An acceptor in a cubic valence band

The Luttinger parameters are γ₁ = 1, γ₂ = 0.05 and γ₃ = 0.3. With spin-3/2 matrices J, in effective atomic units, H = 0.5625p² − 0.05Σ_a p_a²J_a² − 0.3Σ_(a<b) p_ap_b(J_aJ_b + J_bJ_a) − 1/r. Enclose E, the lowest level with F_z = L_z + J_z ≡ 3/2 mod 4 and odd parity, in the 3D continuum.

Bounds, including intermediate ones, are rounded outwards (lower ones down, upper ones up), and each ε up to which W ≥ 0 is proved is rounded down. Gaps and percentages come from the printed numbers.

The bands' inverse masses are 0.9 and 1.1 along [001], and 0.4 and 1.6 along [111]. The kinetic energy is ½p·Gp for a 12×12 matrix G, whose symmetric choice has eigenvalues 0.08902 (×4), 1.011 (×4), 1.8 (×2) and 2 (×2). The momenta commute, so −0.48iε_abc J_c + 0.33iε_abc J_c³ can be added to G_ab for free, which makes them 0.3957 (×4), 0.4080 (×4), 1.90125 (×2) and 2.49125 (×2).

The kinetic energy is at least 0.1975p², and the sector's lowest Coulomb level has n = 2, so E ≥ −1/(2·0.395·2²) ≥ −0.3165. From above, the trial function r e^(−λr) with nℓ, m, spin = 2p, 0, 3/2 has ⟨H⟩ = 0.48λ² − 0.5λ, and λ = 0.52 gives E ≤ −0.1302.

To prove E ≥ ε, show that H − ε has no negative eigenvalue. For a share t of the kinetic energy, write H − ε = [t(p² + λ²)/2 − 1/r] + W. The bracket is diagonal in the Sturmians, which are Coulomb functions with the common exponent λ and ⟨1/r⟩ = 1. Its entries are tλn − 1, with n = radial nodes + ℓ + 1, so only the first few are negative. W is a sum of squares ‖Xψ‖². Projecting each Xψ on a few Sturmians can only lower it, and leaves a finite matrix (Bazley–Fox).

Now every square is projected on n ≤ N + 1 and ℓ ≤ max ℓ + 1. The upper bound is Rayleigh–Ritz's on n ≤ N, with its own λ, and both are checked in interval arithmetic.
N | max ℓ | functions | λ | t | lower | upper | gap/binding | seconds, given λ
2 | 1 | 3 | 1.1 | 0.39 | −0.245 | −0.196 | 0.22 | 0.04
3 | 2 | 6 | 1.1 | 0.39 | −0.241 | −0.196 | 0.20 | 0.04
4 | 3 | 16 | 1.1 | 0.37 | −0.2285 | −0.2226 | 0.026 | 0.06
6 | 5 | 47 | 1.5 | 0.2 | −0.22586 | −0.22506 | 0.0035 | 0.06
8 | 6 | 89 | 1.5 | 0.2 | −0.22564 | −0.22528 | 0.0016 | 0.07
11 | 7 | 212 | 1.5 | 0.2 | −0.225504 | −0.225462 | 1.9e-4 | 0.1
15 | 8 | 356 | 2 | 0.11 | −0.2254854 | −0.225467 | 8.2e-5 | 0.3
19 | 9 | 690 | 2 | 0.11 | −0.2254784 | −0.2254768 | 7.1e-6 | 1
The binding energy obeys 0.2254768 ≤ −E ≤ 0.2254784, and relative gaps use its lower end. The earlier lower bound falls short of the best upper one by 40% (G's least eigenvalue).

At N = 11 and ε = −0.225504, W = ½p·(G − 0.2)p + 0.000504.

Keeping only the lowest angular momenta, at N = 11 and the same λ, with t searched afresh:
max ℓ | its weight in ψ at N = 19 (uncertified) | lower | upper
1 | 0.9411 | −0.249 | −0.196
3 | 0.0551 | −0.2268 | −0.2233
5 | 0.0036 | −0.22559 | −0.22532

At N = 11 and λ = 1.5, a small t leaves more Sturmians with tλn < 1, and a large t makes W ≥ 0 fail sooner:
t | 1/(tλ) | W ≥ 0 is proved up to ε = | lower
0.02 | 33.3 | −0.0225 | none found
0.05 | 13.3 | −0.0563 | none found
0.1 | 6.67 | −0.1125 | −0.225521
0.2 | 3.33 | −0.2250 | −0.225504
0.29 | 2.30 | −0.3263 | −0.327

The best Ritz function's moments (uncertified), with the first trial's in brackets, are ⟨1/r⟩ ≈ 0.451 (0.260), ⟨r⟩ ≈ 2.81 (4.81), ⟨p²⟩ ≈ 0.876 (0.270), ⟨J_z⟩ ≈ 0.647 (1.50) and ⟨J_z²⟩ ≈ 1.26 (2.25).

Other levels, bounded the same way:
sector | level | lower | upper | level − E ≥ | ≤
F_z ≡ 3/2 mod 4, even | 1 | −0.63318 | −0.63280 | −0.40771 | −0.40732
F_z ≡ 1/2 mod 4, even | 1 | −0.63318 | −0.63280 | −0.40771 | −0.40732
F_z ≡ 1/2 mod 4, odd | 1 | −0.22549 | −0.22546 | −0.00002 | 0.00002

Varying a factor on γ₂ and γ₃:
factor | binding at least | at most
0.3 | 0.14163 | 0.14164
0.6 | 0.16648 | 0.16649
0.9 | 0.20632 | 0.20634
1 | 0.22547 | 0.22548